12 repelling beads joined by 12 springs

Classical beads a to l move in three dimensions. Each of the springs ab, bc, bi, bl, cd, de, ef, fg, fj, fk, gh, hi has the energy r²/2, and each of the 66 pairs of beads adds 1/r, r being their distance. Springs can cross. Enclose the lowest energy E₀.

Bounds are rounded outwards (lower ones down, upper ones up), the best c down, and energies in other dimensions up. Unless stated otherwise, gaps come from the printed bounds.

For any w > 0, 1/r ≥ m(w) − wr²/2 with m = (3/2)w^(1/3), and equality at w = 1/r³. Giving each pair a weight w leaves Σ m(w) plus a quadratic form in the positions, with the matrix Ω = L − L(w), where L is the springs' graph Laplacian and L(w) that of the weights. So Ω ⪰ 0 proves E₀ ≥ Σ m(w).

Equal weights. The degrees are 1, 4, 2, 2, 2, 4, 2, 2, 2, 1, 1, 1, and det(λ − L) = λ(λ − 1)²(λ − 2)(λ − 3)(λ² − 4λ + 2)(λ² − 6λ + 4)(λ³ − 7λ² + 10λ − 2). Its lowest nonzero root, 0.23844, must cover the eigenvalue 12w of L(w), so w = 0.01987 and E₀ ≥ 26.81.

Paths. There are 12, 18, 16, 12, 4, 4 pairs at graph distances D = 1, 2, 3, 4, 5, 6. Try w = c/D³. By Cauchy–Schwarz a pair's r² is at most D times the sum of r² along a shortest path, so it loads each spring there by c/D², shared equally among such paths. The loads, divided by c, are
bc bi ef fg: 1 + 4/4 + 5/9 + 4/16 + 2/25 + 2/36 = 2.9411
cd de gh hi: 1 + 2/4 + 5/9 + 6/16 + 2/25 + 2/36 = 2.5661
ab bl fj fk: 1 + 3/4 + 2/9 + 2/16 + 1/25 + 2/36 = 2.1928
Loads up to 1 keep Ω ⪰ 0, so c ≈ 0.3400. The unrounded c gives m ≈ 1.0469, 0.5235, 0.3490, 0.2617, 0.2094, 0.1745 and E₀ ≥ 32.24. Testing Ω directly allows c = 0.435, for 35.00.

Free weights. E is convex in the Gram matrix of the beads, so its minimum in 11 dimensions is easy to find, and its unrounded distances give the best w, here rounded down.
pairs | D | r | w | m | r in 3D
ab bl fj fk | 1 | 1.312 | 0.442 | 1.14261 | 1.31
bc bi ef fg | 1 | 1.534 | 0.277 | 0.97780 | 1.53
cd de gh hi | 1 | 1.418 | 0.35 | 1.05709 | 1.42
ac ai cl ej ek gj gk il | 2 | 2.469 | 0.0664 | 0.60741 | 2.47
al jk | 2 | 1.771 | 0.179 | 0.84536 | 1.77
bd bh df fh | 2 | 2.853 | 0.043 | 0.52551 | 2.85
ce gi | 2 | 2.707 | 0.0504 | 0.55407 | 2.71
ci eg | 2 | 2.244 | 0.0884 | 0.66820 | 2.24
ad ah dj dk dl hj hk hl | 3 | 3.809 | 0.0181 | 0.39384 | 3.81
be bg cf fi | 3 | 3.916 | 0.0166 | 0.38264 | 3.92
ch dg di eh | 3 | 2.991 | 0.0373 | 0.50118 | 2.99
ae ag cj ck el gl ij ik | 4 | 4.932 | 0.00833 | 0.30407 | 4.93
bf | 4 | 4.798 | 0.00905 | 0.31259 | 4.80
cg ei | 4 | 3.516 | 0.023 | 0.42658 | 3.52
dh | 4 | 3.090 | 0.0339 | 0.48546 | 3.09
af bj bk fl | 5 | 5.833 | 0.00503 | 0.25701 | 5.83
aj ak jl kl | 6 | 6.849 | 0.00311 | 0.21895 | 6.73–6.96
Ω has the diagonal 0.182, 2.424, 1.008, 1.033, 1.008, 2.424, 1.008, 1.033, 1.008, 0.182, 0.182, 0.182, and exact elimination finds only the positive pivots 0.182, 0.714, 0.605, 0.453, 0.248, 0.771, 0.757, 0.04, 0.004, 0.002, 0.0004. So E₀ ≥ 36.480. Weights of 14 digits (0.01 s) give 36.49855, and with the best of 150 descents in 3D,
36.49855 ≤ E₀ ≤ 36.49880.

Relative to the upper bound, the gap is 27% with equal weights, 12% with paths, 4.1% with the best c and 0.00068% with free weights. The relaxed optimum spans 4 dimensions (numerically), with Σx² = 64.2, 9.81, 1.57, 1.57 along its principal axes. The trial has Σx² = 64.2, 9.81, 3.14. Of the gap, from unrounded values, under 0.1% is the quadratic form Ω, and the tangents lose over 99.9%, led by the row of aj (99.9%). The best energies found in 1D (55.0941) and in 2D (36.6428) obey the same bound.